Zero-energy scattering off a soft barrier

(a) In three dimensions H = −∇² + V (ħ²/2m = 1), with V = 12 − 12r³ for r < 1 and V = 0 beyond. The regular zero-energy solution with ℓ = 0 has the radial part 1 − a/r outside. Enclose a.
(b) As in (a), with V = 12 − 12r⁴ in place of 12 − 12r³.

Bounds are rounded outwards (lower ones down, upper ones up). Gaps and percentages come from the rounded numbers as printed.

(a) Write that part as f. Then f + Kf = 1, where K takes each rⁿ in Vf to (n + 3 − rⁿ⁺²)/((n + 2)(n + 3)). K is positive for the product (f, g) = ∫Vfg r²dr, and a = (1, (1 + K)⁻¹1). The Born terms are mₖ = (1, Kᵏ1).

m₀ = (1, 1) = 4 − 2 = 2. As K ≥ 0, a ≤ 2.

K1 = 18/5 − 2r² + 2r⁵/5, so m₁ = (1, K1) = 72/5 − 24/5 − 36/5 + 18/5 − 24/55 = 306/55. Schwinger's a ≥ 2(1, g) − (g, (1 + K)g) with constant g gives a ≥ m₀²/(m₀ + m₁) = 2²/(416/55) = 55/104 > 0.5288.

m₂ = (K1, K1) = 1296/25 − 864/25 − 648/25 + 48/7 + 648/25 − 168/25 − 864/275 + 528/325 − 3/25 = 394893/25025. The same step on m₀ − a = (1, K(1 + K)⁻¹1) gives a ≤ m₀ − m₁²/(m₁ + m₂) = 2 − (306/55)²/(534123/25025) = 21110/38401 < 0.5498.

So 0.5288 ≤ a ≤ 0.5498, a gap of 3.9% of a itself. Numerically (uncertified) a ≈ 0.54511. On the same scale the lower bound misses it by 3.0%, and the upper bounds 2.0000 and 0.5498 by 267% and 0.86%. The partial sums of the Born series Σ(−1)ᵏmₖ are 2.00, −3.56 and 12.2, and it diverges, since its terms have begun to grow.

(b) m₀ = (1, 1) = 4 − 12/7 = 16/7. As K ≥ 0, a ≤ 16/7 < 2.2858.

K1 = 4 − 2r² + 2r⁶/7, so m₁ = (1, K1) = 16 − 24/5 − 48/7 + 64/21 − 24/91 = 9728/1365. Schwinger's a ≥ 2(1, g) − (g, (1 + K)g) with constant g gives a ≥ m₀²/(m₀ + m₁) = (16/7)²/(12848/1365) = 3120/5621 > 0.5550.

m₂ = (K1, K1) = 64 − 192/5 − 144/7 + 512/21 − 432/77 − 192/91 + 48/49 − 48/931 = 45166592/1996995. The same step on m₀ − a = (1, K(1 + K)⁻¹1) gives a ≤ m₀ − m₁²/(m₁ + m₂) = 16/7 − (9728/1365)²/(19799552/665665) < 0.5782.

So 0.5550 ≤ a ≤ 0.5782, a gap of 4.1% of a itself. Numerically (uncertified) a ≈ 0.57270. On the same scale the lower bound misses it by 3.1%, and the upper bounds 2.2858 and 0.5782 by 299% and 0.96%. The partial sums of the Born series Σ(−1)ᵏmₖ are 2.29, −4.84 and 17.8, and it diverges, since its terms have begun to grow.